Bounds on ground-state properties from bounds on energies

Example 1: phosphorane, in 6-31G

Phosphorane (H₅P, SMILES [PH5]). Its nuclei are fixed at these points, in Å:
P 0 0 0
H2 0 1.487 0
H3 0 0 −1.383
H4 0 −1.487 0
H5 −1.198 0 0.692
H6 1.198 0 0.692
We keep 10 electrons in 18 localized RHF/6-31G orbitals, and freeze 10 core electrons. Filled in Hartree–Fock: 1 = σ(P–H2), 2 = σ(P–H3), 3 = σ(P–H4), 4 = σ(P–H5), 5 = σ(P–H6). Empty: 6 = σ*(H2–P–H4), 7 = σ*(P–H3), 8 = σ*(P–H5), 9 = σ*(P–H6). Outer (empty, and beyond the valence shells): 10–13 = s, px, py, pz on P; 14 = s on H2; 15 = s on H3; 16 = s on H4; 17 = s on H5; 18 = s on H6.

H is the Hamiltonian in these orbitals, defined by its integrals rounded to doubles, and E₀ is its lowest singlet energy, in this finite basis and not the continuum. Energies are in millihartree, measured from the Hartree–Fock energy, rounded to −343.38815 hartree. Hartree–Fock means the solution that our iterations reach, which need not be the lowest. Bounds are proved, rounding errors included, and other numbers are only computed. The bounds are rounded outwards, and the windows between them come from the printed numbers. A solve can stop short of its optimum, usually by under 0.1 millihartree, so two solves of the same program can differ slightly.

A lower bound L comes from a semidefinite program that writes H − L as a sum of squares, plus terms that vanish at this electron number and spin. The P, Q and G conditions supply the squares O†O in which O is a sum of terms a_p a_q (P), of terms a†_p a†_q (Q), or of terms a†_p a_q and a constant (G). The T2′ condition supplies (C + u)†(C + u) + (C + v)(C + v)†, whose three-body parts cancel. Here C is a sum of cubic terms a†_p a_q a_r, and u and v are sums of single annihilators. We use the doublet part of T2′, in which C has spin ½ and is a sum of terms E_pq a_r, where E_pq = a†_p↑ a_q↑ + a†_p↓ a_q↓. The dual program minimizes the energy over one- and two-electron density matrices that give the vanishing terms a zero mean and no allowed square a negative one. No real state need have these relaxed density matrices.

An upper bound comes from a trial state, for which we try two or more choices of orbitals and starting point, suggested by a rough solve with T2′, and keep the most promising. Apart from the bound, we compute the state's second-order perturbation correction, from a random sample of its terms if there are too many to sum. After the rough solve, each solve starts near the trial state's density matrices or from an earlier solution, so a relaxed value that hardly affects the lower bound can stay too close to the trial state's.

A selected-CI trial state of about 500,000 determinants in natural orbitals gives E₀ ≤ −112.89, and second-order perturbation theory would lower its energy by 0.03. P, Q and G give E₀ ≥ −146.54, so the window between the bounds is 33.65 wide. Adding T2′ gives E₀ ≥ −113.61, a window of 0.72.

To bound the mean of an observable A, let E(λ) be the lowest singlet energy of H + λ(A − m), where m is the trial state's mean, rounded. Every lowest singlet of H has E(λ) ≤ E₀ + λ(⟨A⟩ − m), and E₀ ≤ U = −112.89. So a lower bound L on E(λ) gives ⟨A⟩ ≥ m − (U − L)/λ if λ > 0, and ⟨A⟩ ≤ m + (U − L)/|λ| if λ < 0.

If the window is W at λ = 0 and L falls by χλ²/2, the best |λ| is √(2W/χ), which bounds ⟨A⟩ to within √(2Wχ). We estimate χ as 2σ²/Δ, where σ² is the squared norm of (A − m)ψ and Δ is its mean excitation energy, both within the determinants of the trial state ψ. Each solve also gives the relaxed mean of A, and so that of H itself, which is L − λ(relaxed mean of A − m). At the best λ this equals U. So we raise |λ| if it lies below U, and lower |λ| if it lies above. For each sign we stop when it is near U, when the relaxed mean of A is nearly at the end of its range, or after four tries.

Observable 1 is the number of electrons in the orbitals that Hartree–Fock leaves empty. Its mean is 0.000 in Hartree–Fock and m = 0.157 in the trial state. The relaxed density matrices give 0.223 with P, Q and G, and 0.161 with T2′. Here σ² = 0.31 and Δ = 1400, so χ ≈ 4.4×10⁻⁴.

With P, Q and G, W ≈ 34, so we start at |λ| = 390 and expect ±0.17.
λ | relaxed mean of A | E(λ) ≥ | ⟨A⟩ | relaxed mean of H − U
390 | 0.081 | −156.56 | ≥ m − 43.67/390 ≥ 0.045 | −14
530 | 0.064 | −168.50 | ≥ m − 55.61/530 ≥ 0.052 | −6
−390 | 2.645 | −558.07 | ≤ m + 445.18/390 ≤ 1.299 | 525
−84 | 0.335 | −156.20 | ≤ m + 43.31/84 ≤ 0.673 | −28
−150 | 0.586 | −174.52 | ≤ m + 61.63/150 ≤ 0.568 | 3
So 0.052 ≤ ⟨A⟩ ≤ 0.568.

With T2′, W ≈ 0.72, so we start at |λ| = 57 and expect ±0.025.
λ | relaxed mean of A | E(λ) ≥ | ⟨A⟩ | relaxed mean of H − U
57 | 0.133 | −114.23 | ≥ m − 1.34/57 ≥ 0.133 | 0.03
−57 | 0.203 | −114.92 | ≤ m + 2.03/57 ≤ 0.193 | 0.59
−41 | 0.189 | −114.31 | ≤ m + 1.42/41 ≤ 0.192 | −0.11
So 0.133 ≤ ⟨A⟩ ≤ 0.192.

Observable 2 is the product S·S′ of the spins in the orbitals (σ(P–H5) ± σ*(P–H5))/√2, which lie mostly at the bond's two ends. Its mean is −0.375 in Hartree–Fock and m = −0.435 in the trial state. The relaxed density matrices give −0.450 with P, Q and G, and −0.435 with T2′. Here σ² = 0.14 and Δ = 1500, so χ ≈ 1.9×10⁻⁴.

With P, Q and G, W ≈ 34, so we start at |λ| = 600 and expect ±0.11.
λ | relaxed mean of A | E(λ) ≥ | ⟨A⟩ | relaxed mean of H − U
600 | −0.552 | −188.49 | ≥ m − 75.60/600 ≥ −0.561 | −5
−600 | −0.215 | −199.82 | ≤ m + 86.93/600 ≤ −0.290 | 45
−380 | −0.320 | −164.67 | ≤ m + 51.78/380 ≤ −0.298 | −8
−430 | −0.304 | −170.83 | ≤ m + 57.94/430 ≤ −0.300 | −2
So −0.561 ≤ ⟨A⟩ ≤ −0.300.

With T2′, W ≈ 0.72, so we start at |λ| = 87 and expect ±0.017.
λ | relaxed mean of A | E(λ) ≥ | ⟨A⟩ | relaxed mean of H − U
87 | −0.4528 | −114.37 | ≥ m − 1.48/87 ≥ −0.453 | 0.07
−87 | −0.4155 | −114.47 | ≤ m + 1.58/87 ≤ −0.416 | 0.12
So −0.453 ≤ ⟨A⟩ ≤ −0.416.

Observable 3 is the ionic weight, the sum of n↑n↓ over the orbitals (σ(P–H5) ± σ*(P–H5))/√2, which lie mostly at the bond's two ends. Its mean is 0.500 in Hartree–Fock and m = 0.414 in the trial state. The relaxed density matrices give 0.399 with P, Q and G, and 0.413 with T2′. Here σ² = 0.24 and Δ = 1500, so χ ≈ 3.2×10⁻⁴.

With P, Q and G, W ≈ 34, so we start at |λ| = 460 and expect ±0.15.
λ | relaxed mean of A | E(λ) ≥ | ⟨A⟩ | relaxed mean of H − U
460 | 0.254 | −188.85 | ≥ m − 75.96/460 ≥ 0.248 | −2
−460 | 1.003 | −219.86 | ≤ m + 106.97/460 ≤ 0.647 | 164
−170 | 0.498 | −151.49 | ≤ m + 38.60/170 ≤ 0.642 | −24
−260 | 0.562 | −162.06 | ≤ m + 49.17/260 ≤ 0.604 | −11
−290 | 0.584 | −166.85 | ≤ m + 53.96/290 ≤ 0.601 | −5
So 0.248 ≤ ⟨A⟩ ≤ 0.601.

With T2′, W ≈ 0.72, so we start at |λ| = 67 and expect ±0.021.
λ | relaxed mean of A | E(λ) ≥ | ⟨A⟩ | relaxed mean of H − U
67 | 0.388 | −114.49 | ≥ m − 1.60/67 ≥ 0.390 | 0.14
−67 | 0.440 | −114.44 | ≤ m + 1.55/67 ≤ 0.438 | 0.19
So 0.390 ≤ ⟨A⟩ ≤ 0.438.

Observable 4 is the occupation of σ(P–H2). Its mean is 2.000 in Hartree–Fock and m = 1.965 in the trial state. The relaxed density matrices give 1.946 with P, Q and G, and 1.964 with T2′. Here σ² = 0.052 and Δ = 1500, so χ ≈ 6.9×10⁻⁵.

With P, Q and G, W ≈ 34, so we start at |λ| = 990 and expect ±0.068.
λ | relaxed mean of A | E(λ) ≥ | ⟨A⟩ | relaxed mean of H − U
990 | 0.106 | −1228.10 | ≥ m − 1115.21/990 ≥ 0.838 | 725
180 | 1.867 | −155.20 | ≥ m − 42.31/180 ≥ 1.729 | −25
300 | 1.379 | −186.28 | ≥ m − 73.39/300 ≥ 1.720 | 102
230 | 1.779 | −161.96 | ≥ m − 49.07/230 ≥ 1.751 | −6
−990 | 1.989 | −158.50 | ≤ m + 45.61/990 ≤ 2.012 | −22
−1800 | 1.994 | −180.51 | ≤ m + 67.62/1800 ≤ 2.003 | −15
−2500 | 1.996 | −201.81 | ≤ m + 88.92/2500 ≤ 2.001 | −11
−3100 | 1.997 | −220.88 | ≤ m + 107.99/3100 ≤ 2.000 | −9
So 1.751 ≤ ⟨A⟩ ≤ 2.000. The upper end is no news, as A ≤ 2 in any state.

With T2′, W ≈ 0.72, so we start at |λ| = 140 and expect ±0.010.
λ | relaxed mean of A | E(λ) ≥ | ⟨A⟩ | relaxed mean of H − U
140 | 1.9370 | −115.29 | ≥ m − 2.40/140 ≥ 1.947 | 1.52
75 | 1.9533 | −114.05 | ≥ m − 1.16/75 ≥ 1.949 | −0.28
91 | 1.9501 | −114.26 | ≥ m − 1.37/91 ≥ 1.949 | −0.01
−140 | 1.9753 | −114.36 | ≤ m + 1.47/140 ≤ 1.976 | −0.03
So 1.949 ≤ ⟨A⟩ ≤ 1.976.

Observable 5 is the kinetic energy of the electrons that aren't frozen, in hartree. Its mean is 10.972 in Hartree–Fock and m = 11.187 in the trial state. The relaxed density matrices give 11.250 with P, Q and G, and 11.190 with T2′. Here σ² = 9.7 and Δ = 1000, so χ ≈ 0.019.

With P, Q and G, W ≈ 34, so we start at |λ| = 60 and expect ±1.1.
λ | relaxed mean of A | E(λ) ≥ | ⟨A⟩ | relaxed mean of H − U
60 | 10.096 | −178.15 | ≥ m − 65.26/60 ≥ 10.099 | 0
−60 | 12.568 | −188.97 | ≤ m + 76.08/60 ≤ 12.455 | 7
So 10.099 ≤ ⟨A⟩ ≤ 12.455.

With T2′, W ≈ 0.72, so we start at |λ| = 8.7 and expect ±0.17.
λ | relaxed mean of A | E(λ) ≥ | ⟨A⟩ | relaxed mean of H − U
8.7 | 11.014 | −114.35 | ≥ m − 1.46/8.7 ≥ 11.019 | 0.05
−8.7 | 11.370 | −114.41 | ≤ m + 1.52/8.7 ≤ 11.362 | 0.07
So 11.019 ≤ ⟨A⟩ ≤ 11.362.

Observable 6 is the bond order, half the occupation of σ(P–H5) minus half that of σ*(P–H5). Its mean is 1.000 in Hartree–Fock and m = 0.970 in the trial state. The relaxed density matrices give 0.959 with P, Q and G, and 0.969 with T2′. Here σ² = 0.045 and Δ = 1400, so χ ≈ 6.4×10⁻⁵.

With P, Q and G, W ≈ 34, so we start at |λ| = 1000 and expect ±0.066.
λ | relaxed mean of A | E(λ) ≥ | ⟨A⟩ | relaxed mean of H − U
1000 | −0.748 | −964.88 | ≥ m − 851.99/1000 ≥ 0.118 | 866
170 | 0.930 | −150.46 | ≥ m − 37.57/170 ≥ 0.749 | −31
360 | 0.748 | −169.42 | ≥ m − 56.53/360 ≥ 0.812 | 23
310 | 0.840 | −160.89 | ≥ m − 48.00/310 ≥ 0.815 | −8
−1000 | 0.988 | −155.68 | ≤ m + 42.79/1000 ≤ 1.013 | −25
−2000 | 0.994 | −177.42 | ≤ m + 64.53/2000 ≤ 1.003 | −17
−2900 | 0.996 | −200.08 | ≤ m + 87.19/2900 ≤ 1.001 | −12
−3700 | 0.9971 | −221.40 | ≤ m + 108.51/3700 ≤ 1.000 | −8
So 0.815 ≤ ⟨A⟩ ≤ 1.000. The upper end is no news, as A ≤ 1 in any state.

With T2′, W ≈ 0.72, so we start at |λ| = 150 and expect ±0.0096.
λ | relaxed mean of A | E(λ) ≥ | ⟨A⟩ | relaxed mean of H − U
150 | 0.9493 | −115.01 | ≥ m − 2.12/150 ≥ 0.955 | 0.98
93 | 0.9590 | −114.12 | ≥ m − 1.23/93 ≥ 0.956 | −0.21
110 | 0.9565 | −114.33 | ≥ m − 1.44/110 ≥ 0.956 | 0.04
−150 | 0.9780 | −114.20 | ≤ m + 1.31/150 ≤ 0.979 | −0.11
So 0.956 ≤ ⟨A⟩ ≤ 0.979.

Example 2: carbonyl ylide, in 6-31G

The definitions and methods carry over from above, with every symbol now referring to this example.

Carbonyl ylide (C₂H₄O, SMILES C=[O+][CH2-], with its heavy atoms numbered from the left). Its nuclei are fixed at these points, in Å:
C1 0 −1.156 0.152
O 0 0 −0.409
C3 0 1.156 0.152
H4 0 −2.006 −0.501
H5 0 −1.272 1.225
H6 0 1.272 1.225
H7 0 2.006 −0.501
We keep 18 electrons in 32 localized RHF/6-31G orbitals, and freeze 6 core electrons. Filled in Hartree–Fock: 1 = σ(C1–O), 2 = πx(C1–O–C3), 3 = px(C1) − px(C3), 4 = σ(C1–H4), 5 = σ(C1–H5), 6 = sp(O), 7 = σ(O–C3), 8 = σ(C3–H6), 9 = σ(C3–H7). Empty: 10 = σ*(C1–O), 11 = πx*(C1–O–C3), 12 = σ*(C1–H4), 13 = σ*(C1–H5), 14 = σ*(O–C3), 15 = σ*(C3–H6), 16 = σ*(C3–H7). Outer (empty, and beyond the valence shells): 17–20 = s, px, py, pz on C1; 21–24 = s, px, py, pz on O; 25–28 = s, px, py, pz on C3; 29 = s on H4; 30 = s on H5; 31 = s on H6; 32 = s on H7.

Energies are in millihartree, measured from the Hartree–Fock energy, rounded to −152.68229 hartree.

A selected-CI trial state of about 1 million determinants in localized orbitals gives E₀ ≤ −363.30, and second-order perturbation theory would lower its energy by 5.9. P, Q and G give E₀ ≥ −479.87, so the window between the bounds is 116.57 wide. Adding T2′ gives E₀ ≥ −372.94, a window of 9.64.

Every lowest singlet of H has E(λ) ≤ E₀ + λ(⟨A⟩ − m), and E₀ ≤ U = −363.30.

Observable 1 is the dipole moment along z, in atomic units, with the nuclei and any core included. Its mean is 0.379 in Hartree–Fock and m = 0.370 in the trial state. The relaxed density matrices give 0.299 with P, Q and G, and 0.356 with T2′. Here σ² = 7.1 and Δ = 910, so χ ≈ 0.016.

With P, Q and G, W ≈ 120, so we start at |λ| = 120 and expect ±2.0.
λ | relaxed mean of A | E(λ) ≥ | ⟨A⟩ | relaxed mean of H − U
120 | −3.142 | −674.28 | ≥ m − 310.98/120 ≥ −2.222 | 110
85 | −1.911 | −573.57 | ≥ m − 210.27/85 ≥ −2.104 | −16
−120 | 2.604 | −613.52 | ≤ m + 250.22/120 ≤ 2.456 | 18
So −2.104 ≤ ⟨A⟩ ≤ 2.456.

With T2′, W ≈ 9.6, so we start at |λ| = 35 and expect ±0.55.
λ | relaxed mean of A | E(λ) ≥ | ⟨A⟩ | relaxed mean of H − U
35 | −0.413 | −386.60 | ≥ m − 23.30/35 ≥ −0.296 | 4.1
29 | −0.275 | −382.32 | ≥ m − 19.02/29 ≥ −0.286 | −0.3
−35 | 1.050 | −384.77 | ≤ m + 21.47/35 ≤ 0.984 | 2.3
So −0.286 ≤ ⟨A⟩ ≤ 0.984.

Observable 2 is the probability n↑n↓ that px(C1) − px(C3) holds two electrons. Its mean is 1.000 in Hartree–Fock and m = 0.863 in the trial state. The relaxed density matrices give 0.792 with P, Q and G, and 0.853 with T2′. Here σ² = 0.12 and Δ = 780, so χ ≈ 3.1×10⁻⁴.

With P, Q and G, W ≈ 120, so we start at |λ| = 880 and expect ±0.27.
λ | relaxed mean of A | E(λ) ≥ | ⟨A⟩ | relaxed mean of H − U
880 | 0.002 | −1124.32 | ≥ m − 761.02/880 ≥ −0.002 | −3
−880 | 0.973 | −543.95 | ≤ m + 180.65/880 ≤ 1.069 | −84
−1800 | 0.986 | −652.33 | ≤ m + 289.03/1800 ≤ 1.024 | −68
−3000 | 0.991 | −803.29 | ≤ m + 439.99/3000 ≤ 1.010 | −56
−4300 | 0.994 | −972.05 | ≤ m + 608.75/4300 ≤ 1.005 | −45
So −0.002 ≤ ⟨A⟩ ≤ 1.005. The lower end is no news, as A ≥ 0 in any state. The upper end is no news, as A ≤ 1 in any state.

With T2′, W ≈ 9.6, so we start at |λ| = 250 and expect ±0.077.
λ | relaxed mean of A | E(λ) ≥ | ⟨A⟩ | relaxed mean of H − U
250 | 0.220 | −432.69 | ≥ m − 69.39/250 ≥ 0.585 | 91.4
69 | 0.784 | −375.74 | ≥ m − 12.44/69 ≥ 0.682 | −7.0
110 | 0.714 | −380.33 | ≥ m − 17.03/110 ≥ 0.708 | −0.6
−250 | 0.935 | −383.19 | ≤ m + 19.89/250 ≤ 0.943 | −1.9
So 0.708 ≤ ⟨A⟩ ≤ 0.943.

Observable 3 is the net charge of O, from intrinsic atomic orbitals (built on a minimal ANO-RCC basis), with any outer orbital counted on its own atom. Its mean is −0.076 in Hartree–Fock and m = −0.107 in the trial state. The relaxed density matrices give −0.070 with P, Q and G, and −0.103 with T2′. Here σ² = 0.95 and Δ = 1400, so χ ≈ 0.0014.

With P, Q and G, W ≈ 120, so we start at |λ| = 410 and expect ±0.58.
λ | relaxed mean of A | E(λ) ≥ | ⟨A⟩ | relaxed mean of H − U
410 | −0.734 | −607.77 | ≥ m − 244.47/410 ≥ −0.704 | 13
−410 | 0.702 | −652.50 | ≤ m + 289.20/410 ≤ 0.599 | 42
−350 | 0.589 | −607.41 | ≤ m + 244.11/350 ≤ 0.591 | −1
So −0.704 ≤ ⟨A⟩ ≤ 0.591.

With T2′, W ≈ 9.6, so we start at |λ| = 120 and expect ±0.16.
λ | relaxed mean of A | E(λ) ≥ | ⟨A⟩ | relaxed mean of H − U
120 | −0.320 | −385.66 | ≥ m − 22.36/120 ≥ −0.294 | 3.2
100 | −0.286 | −381.73 | ≥ m − 18.43/100 ≥ −0.292 | −0.5
−120 | 0.127 | −387.15 | ≤ m + 23.85/120 ≤ 0.092 | 4.2
−98 | 0.085 | −382.47 | ≤ m + 19.17/98 ≤ 0.089 | −0.4
So −0.292 ≤ ⟨A⟩ ≤ 0.089.

Observable 4 is the kinetic energy of the electrons that aren't frozen, in hartree. Its mean is 30.364 in Hartree–Fock and m = 30.916 in the trial state. The relaxed density matrices give 31.067 with P, Q and G, and 30.946 with T2′. Here σ² = 37 and Δ = 2200, so χ ≈ 0.034.

With P, Q and G, W ≈ 120, so we start at |λ| = 84 and expect ±2.9.
λ | relaxed mean of A | E(λ) ≥ | ⟨A⟩ | relaxed mean of H − U
84 | 27.859 | −605.51 | ≥ m − 242.21/84 ≥ 28.032 | 15
−84 | 34.818 | −646.12 | ≤ m + 282.82/84 ≤ 34.283 | 45
−71 | 34.202 | −599.48 | ≤ m + 236.18/71 ≤ 34.243 | −3
So 28.032 ≤ ⟨A⟩ ≤ 34.243.

With T2′, W ≈ 9.6, so we start at |λ| = 24 and expect ±0.81.
λ | relaxed mean of A | E(λ) ≥ | ⟨A⟩ | relaxed mean of H − U
24 | 29.977 | −383.94 | ≥ m − 20.64/24 ≥ 30.056 | 1.9
−24 | 31.961 | −385.74 | ≤ m + 22.44/24 ≤ 31.851 | 2.6
−21 | 31.831 | −382.80 | ≤ m + 19.50/21 ≤ 31.845 | −0.3
So 30.056 ≤ ⟨A⟩ ≤ 31.845.

Observable 5 is the bond order, half the occupation of σ(C3–H6) minus half that of σ*(C3–H6). Its mean is 1.000 in Hartree–Fock and m = 0.975 in the trial state. The relaxed density matrices give 0.962 with P, Q and G, and 0.972 with T2′. Here σ² = 0.036 and Δ = 2000, so χ ≈ 3.6×10⁻⁵.

With P, Q and G, W ≈ 120, so we start at |λ| = 2600 and expect ±0.093.
λ | relaxed mean of A | E(λ) ≥ | ⟨A⟩ | relaxed mean of H − U
2600 | −0.940 | −3962.62 | ≥ m − 3599.32/2600 ≥ −0.410 | 1380
650 | 0.391 | −551.43 | ≥ m − 188.13/650 ≥ 0.685 | 191
390 | 0.899 | −493.55 | ≥ m − 130.25/390 ≥ 0.641 | −101
550 | 0.751 | −514.62 | ≥ m − 151.32/550 ≥ 0.699 | −28
−2600 | 0.994 | −507.90 | ≤ m + 144.60/2600 ≤ 1.031 | −95
−6700 | 0.998 | −596.75 | ≤ m + 233.45/6700 ≤ 1.010 | −79
So 0.699 ≤ ⟨A⟩ ≤ 1.010. The upper end is no news, as A ≤ 1 in any state.

With T2′, W ≈ 9.6, so we start at |λ| = 730 and expect ±0.026.
λ | relaxed mean of A | E(λ) ≥ | ⟨A⟩ | relaxed mean of H − U
730 | 0.004 | −487.96 | ≥ m − 124.66/730 ≥ 0.804 | 584.2
76 | 0.968 | −373.30 | ≥ m − 10.00/76 ≥ 0.843 | −9.5
230 | 0.954 | −375.34 | ≥ m − 12.04/230 ≥ 0.922 | −7.2
310 | 0.942 | −377.47 | ≥ m − 14.17/310 ≥ 0.929 | −3.9
−730 | 0.988 | −378.20 | ≤ m + 14.90/730 ≤ 0.996 | −5.4
−1100 | 0.9911 | −383.65 | ≤ m + 20.35/1100 ≤ 0.994 | −2.6
−1300 | 0.9922 | −386.98 | ≤ m + 23.68/1300 ≤ 0.994 | −1.3
So 0.929 ≤ ⟨A⟩ ≤ 0.994.

Observable 6 is the ionic weight, the sum of n↑n↓ over the orbitals (σ(C1–H4) ± σ*(C1–H4))/√2, which lie mostly at the bond's two ends. Its mean is 0.500 in Hartree–Fock and m = 0.420 in the trial state. The relaxed density matrices give 0.401 with P, Q and G, and 0.418 with T2′. Here σ² = 0.24 and Δ = 1900, so χ ≈ 2.5×10⁻⁴.

With P, Q and G, W ≈ 120, so we start at |λ| = 980 and expect ±0.24.
λ | relaxed mean of A | E(λ) ≥ | ⟨A⟩ | relaxed mean of H − U
980 | 0.163 | −620.80 | ≥ m − 257.50/980 ≥ 0.157 | −6
−980 | 1.689 | −827.61 | ≤ m + 464.31/980 ≤ 0.894 | 779
−320 | 0.553 | −497.41 | ≤ m + 134.11/320 ≤ 0.840 | −92
−520 | 0.627 | −531.36 | ≤ m + 168.06/520 ≤ 0.744 | −60
−620 | 0.687 | −554.71 | ≤ m + 191.41/620 ≤ 0.729 | −26
So 0.157 ≤ ⟨A⟩ ≤ 0.729.

With T2′, W ≈ 9.6, so we start at |λ| = 280 and expect ±0.069.
λ | relaxed mean of A | E(λ) ≥ | ⟨A⟩ | relaxed mean of H − U
280 | 0.339 | −384.63 | ≥ m − 21.33/280 ≥ 0.343 | 1.4
−280 | 0.504 | −384.40 | ≤ m + 21.10/280 ≤ 0.496 | 2.4
−250 | 0.495 | −382.02 | ≤ m + 18.72/250 ≤ 0.495 | 0.0
So 0.343 ≤ ⟨A⟩ ≤ 0.495.

Example 3: the molecule AlH₃O (SMILES [OH][AlH2]), in 6-31G

The definitions and methods carry over from above, with every symbol now referring to this example.

The molecule AlH₃O (SMILES [OH][AlH2]). Its nuclei are fixed at these points, in Å:
O 0 0 −1.047
Al 0 0 0.589
H3 0 0 −1.995
H4 0 −1.326 1.355
H5 0 1.326 1.355
We keep 12 electrons in 22 localized RHF/6-31G orbitals, and freeze 12 core electrons. Filled in Hartree–Fock: 1 = px(O), 2 = py(O), 3 = σ(O–Al), 4 = σ(O–H3), 5 = σ(Al–H4), 6 = σ(Al–H5). Empty: 7 = σ*(O–Al), 8 = σ*(O–H3), 9 = px(Al), 10 = σ*(Al–H4), 11 = σ*(Al–H5). Outer (empty, and beyond the valence shells): 12–15 = s, px, py, pz on O; 16–19 = s, px, py, pz on Al; 20 = s on H3; 21 = s on H4; 22 = s on H5.

Energies are in millihartree, measured from the Hartree–Fock energy, rounded to −318.49257 hartree.

A selected-CI trial state of about 2 million determinants in localized orbitals gives E₀ ≤ −175.88, and second-order perturbation theory would lower its energy by 0.09. P, Q and G give E₀ ≥ −209.51, so the window between the bounds is 33.63 wide. Adding T2′ gives E₀ ≥ −176.89, a window of 1.01.

Every lowest singlet of H has E(λ) ≤ E₀ + λ(⟨A⟩ − m), and E₀ ≤ U = −175.88.

Observable 1 is the net charge of O, from intrinsic atomic orbitals (built on a minimal ANO-RCC basis), with any outer orbital counted on its own atom. Its mean is −0.856 in Hartree–Fock and m = −0.760 in the trial state. The relaxed density matrices give −0.709 with P, Q and G, and −0.758 with T2′. Here σ² = 0.75 and Δ = 1100, so χ ≈ 0.0014.

With P, Q and G, W ≈ 34, so we start at |λ| = 220 and expect ±0.31.
λ | relaxed mean of A | E(λ) ≥ | ⟨A⟩ | relaxed mean of H − U
220 | −1.075 | −240.97 | ≥ m − 65.09/220 ≥ −1.056 | 4
−220 | −0.217 | −272.87 | ≤ m + 96.99/220 ≤ −0.319 | 22
−170 | −0.337 | −248.74 | ≤ m + 72.86/170 ≤ −0.331 | −1
So −1.056 ≤ ⟨A⟩ ≤ −0.331.

With T2′, W ≈ 1.0, so we start at |λ| = 38 and expect ±0.053.
λ | relaxed mean of A | E(λ) ≥ | ⟨A⟩ | relaxed mean of H − U
38 | −0.828 | −178.15 | ≥ m − 2.27/38 ≥ −0.820 | 0.3
33 | −0.819 | −177.83 | ≥ m − 1.95/33 ≥ −0.820 | 0.0
−38 | −0.684 | −178.36 | ≤ m + 2.48/38 ≤ −0.694 | 0.4
−31 | −0.698 | −177.87 | ≤ m + 1.99/31 ≤ −0.695 | −0.1
So −0.820 ≤ ⟨A⟩ ≤ −0.695.

Observable 2 is the dipole moment along z, in atomic units, with the nuclei and any core included. Its mean is −0.384 in Hartree–Fock and m = −0.463 in the trial state. The relaxed density matrices give −0.531 with P, Q and G, and −0.467 with T2′. Here σ² = 7.0 and Δ = 610, so χ ≈ 0.023.

With P, Q and G, W ≈ 34, so we start at |λ| = 54 and expect ±1.3.
λ | relaxed mean of A | E(λ) ≥ | ⟨A⟩ | relaxed mean of H − U
54 | −2.268 | −258.02 | ≥ m − 82.14/54 ≥ −1.985 | 15
44 | −1.909 | −241.81 | ≥ m − 65.93/44 ≥ −1.962 | −2
−54 | 1.159 | −249.10 | ≤ m + 73.22/54 ≤ 0.893 | 14
−45 | 0.821 | −236.05 | ≤ m + 60.17/45 ≤ 0.875 | −2
So −1.962 ≤ ⟨A⟩ ≤ 0.875.

With T2′, W ≈ 1.0, so we start at |λ| = 9.3 and expect ±0.21.
λ | relaxed mean of A | E(λ) ≥ | ⟨A⟩ | relaxed mean of H − U
9.3 | −0.725 | −178.12 | ≥ m − 2.24/9.3 ≥ −0.704 | 0.2
−9.3 | −0.213 | −178.04 | ≤ m + 2.16/9.3 ≤ −0.230 | 0.2
So −0.704 ≤ ⟨A⟩ ≤ −0.230.

Observable 3 is the product S·S′ of the spins in the orbitals (σ(Al–H5) ± σ*(Al–H5))/√2, which lie mostly at the bond's two ends. Its mean is −0.375 in Hartree–Fock and m = −0.436 in the trial state. The relaxed density matrices give −0.447 with P, Q and G, and −0.435 with T2′. Here σ² = 0.14 and Δ = 1300, so χ ≈ 2.2×10⁻⁴.

With P, Q and G, W ≈ 34, so we start at |λ| = 560 and expect ±0.12.
λ | relaxed mean of A | E(λ) ≥ | ⟨A⟩ | relaxed mean of H − U
560 | −0.558 | −249.16 | ≥ m − 73.28/560 ≥ −0.567 | −5
−560 | −0.249 | −258.52 | ≤ m + 82.64/560 ≤ −0.288 | 22
−430 | −0.299 | −237.76 | ≤ m + 61.88/430 ≤ −0.292 | −3
So −0.567 ≤ ⟨A⟩ ≤ −0.292.

With T2′, W ≈ 1.0, so we start at |λ| = 95 and expect ±0.021.
λ | relaxed mean of A | E(λ) ≥ | ⟨A⟩ | relaxed mean of H − U
95 | −0.458 | −177.92 | ≥ m − 2.04/95 ≥ −0.458 | 0.0
−95 | −0.411 | −178.08 | ≤ m + 2.20/95 ≤ −0.412 | 0.2
So −0.458 ≤ ⟨A⟩ ≤ −0.412.

Observable 4 is the bond order, half the occupation of σ(Al–H5) minus half that of σ*(Al–H5). Its mean is 1.000 in Hartree–Fock and m = 0.972 in the trial state. The relaxed density matrices give 0.962 with P, Q and G, and 0.972 with T2′. Here σ² = 0.042 and Δ = 1300, so χ ≈ 6.5×10⁻⁵.

With P, Q and G, W ≈ 34, so we start at |λ| = 1000 and expect ±0.066.
λ | relaxed mean of A | E(λ) ≥ | ⟨A⟩ | relaxed mean of H − U
1000 | −0.871 | −1136.81 | ≥ m − 960.93/1000 ≥ 0.011 | 882
160 | 0.936 | −212.84 | ≥ m − 36.96/160 ≥ 0.741 | −31
360 | 0.741 | −232.46 | ≥ m − 56.58/360 ≥ 0.814 | 27
310 | 0.840 | −223.66 | ≥ m − 47.78/310 ≥ 0.817 | −7
−1000 | 0.991 | −219.46 | ≤ m + 43.58/1000 ≤ 1.016 | −25
−2100 | 0.996 | −243.32 | ≤ m + 67.44/2100 ≤ 1.005 | −17
−3200 | 0.997 | −270.39 | ≤ m + 94.51/3200 ≤ 1.002 | −15
−4300 | 0.9982 | −298.79 | ≤ m + 122.91/4300 ≤ 1.001 | −10
So 0.817 ≤ ⟨A⟩ ≤ 1.001. The upper end is no news, as A ≤ 1 in any state.

With T2′, W ≈ 1.0, so we start at |λ| = 180 and expect ±0.011.
λ | relaxed mean of A | E(λ) ≥ | ⟨A⟩ | relaxed mean of H − U
180 | 0.9442 | −178.91 | ≥ m − 3.03/180 ≥ 0.955 | 2.0
99 | 0.961 | −177.40 | ≥ m − 1.52/99 ≥ 0.956 | −0.4
120 | 0.9575 | −177.67 | ≥ m − 1.79/120 ≥ 0.957 | 0.0
−180 | 0.9816 | −177.84 | ≤ m + 1.96/180 ≤ 0.983 | −0.2
−210 | 0.9826 | −178.14 | ≤ m + 2.26/210 ≤ 0.983 | 0.0
So 0.957 ≤ ⟨A⟩ ≤ 0.983.

Observable 5 is the number of electrons in the outer orbitals. Its mean is 0.000 in Hartree–Fock and m = 0.054 in the trial state. The relaxed density matrices give 0.069 with P, Q and G, and 0.055 with T2′. Here σ² = 0.085 and Δ = 3000, so χ ≈ 5.7×10⁻⁵.

With P, Q and G, W ≈ 34, so we start at |λ| = 1100 and expect ±0.062.
λ | relaxed mean of A | E(λ) ≥ | ⟨A⟩ | relaxed mean of H − U
1100 | 0.024 | −225.68 | ≥ m − 49.80/1100 ≥ 0.008 | −17
1600 | 0.018 | −242.42 | ≥ m − 66.54/1600 ≥ 0.012 | −9
1900 | 0.015 | −253.69 | ≥ m − 77.81/1900 ≥ 0.013 | −4
−1100 | 6.923 | −3655.03 | ≤ m + 3479.15/1100 ≤ 3.217 | 4077
−110 | 0.085 | −211.96 | ≤ m + 36.08/110 ≤ 0.382 | −33
−290 | 0.179 | −222.95 | ≤ m + 47.07/290 ≤ 0.217 | −11
−380 | 1.344 | −271.23 | ≤ m + 95.35/380 ≤ 0.305 | 395
So 0.013 ≤ ⟨A⟩ ≤ 0.217.

With T2′, W ≈ 1.0, so we start at |λ| = 190 and expect ±0.011.
λ | relaxed mean of A | E(λ) ≥ | ⟨A⟩ | relaxed mean of H − U
190 | 0.0436 | −177.89 | ≥ m − 2.01/190 ≥ 0.043 | 0.0
−190 | 0.0757 | −178.78 | ≤ m + 2.90/190 ≤ 0.070 | 1.2
−120 | 0.0661 | −177.61 | ≤ m + 1.73/120 ≤ 0.069 | −0.3
−140 | 0.0684 | −177.88 | ≤ m + 2.00/140 ≤ 0.069 | 0.0
So 0.043 ≤ ⟨A⟩ ≤ 0.069.

Observable 6 is the occupation of σ(Al–H4). Its mean is 2.000 in Hartree–Fock and m = 1.970 in the trial state. The relaxed density matrices give 1.958 with P, Q and G, and 1.970 with T2′. Here σ² = 0.053 and Δ = 1400, so χ ≈ 7.6×10⁻⁵.

With P, Q and G, W ≈ 34, so we start at |λ| = 950 and expect ±0.072.
λ | relaxed mean of A | E(λ) ≥ | ⟨A⟩ | relaxed mean of H − U
950 | 0.066 | −1234.98 | ≥ m − 1059.10/950 ≥ 0.855 | 750
170 | 1.902 | −214.93 | ≥ m − 39.05/170 ≥ 1.740 | −27
310 | 1.008 | −265.18 | ≥ m − 89.30/310 ≥ 1.681 | 209
230 | 1.816 | −221.05 | ≥ m − 45.17/230 ≥ 1.773 | −10
−950 | 1.992 | −220.91 | ≤ m + 45.03/950 ≤ 2.018 | −24
−1900 | 1.996 | −244.16 | ≤ m + 68.28/1900 ≤ 2.006 | −19
−2900 | 1.998 | −271.39 | ≤ m + 95.51/2900 ≤ 2.003 | −14
−4000 | 1.9987 | −302.59 | ≤ m + 126.71/4000 ≤ 2.002 | −12
So 1.773 ≤ ⟨A⟩ ≤ 2.002. The upper end is no news, as A ≤ 2 in any state.

With T2′, W ≈ 1.0, so we start at |λ| = 160 and expect ±0.012.
λ | relaxed mean of A | E(λ) ≥ | ⟨A⟩ | relaxed mean of H − U
160 | 1.9393 | −178.89 | ≥ m − 3.01/160 ≥ 1.951 | 1.9
89 | 1.957 | −177.42 | ≥ m − 1.54/89 ≥ 1.952 | −0.4
110 | 1.9532 | −177.73 | ≥ m − 1.85/110 ≥ 1.953 | 0.0
−160 | 1.9806 | −177.81 | ≤ m + 1.93/160 ≤ 1.983 | −0.2
−180 | 1.9815 | −178.03 | ≤ m + 2.15/180 ≤ 1.982 | −0.1
So 1.953 ≤ ⟨A⟩ ≤ 1.982.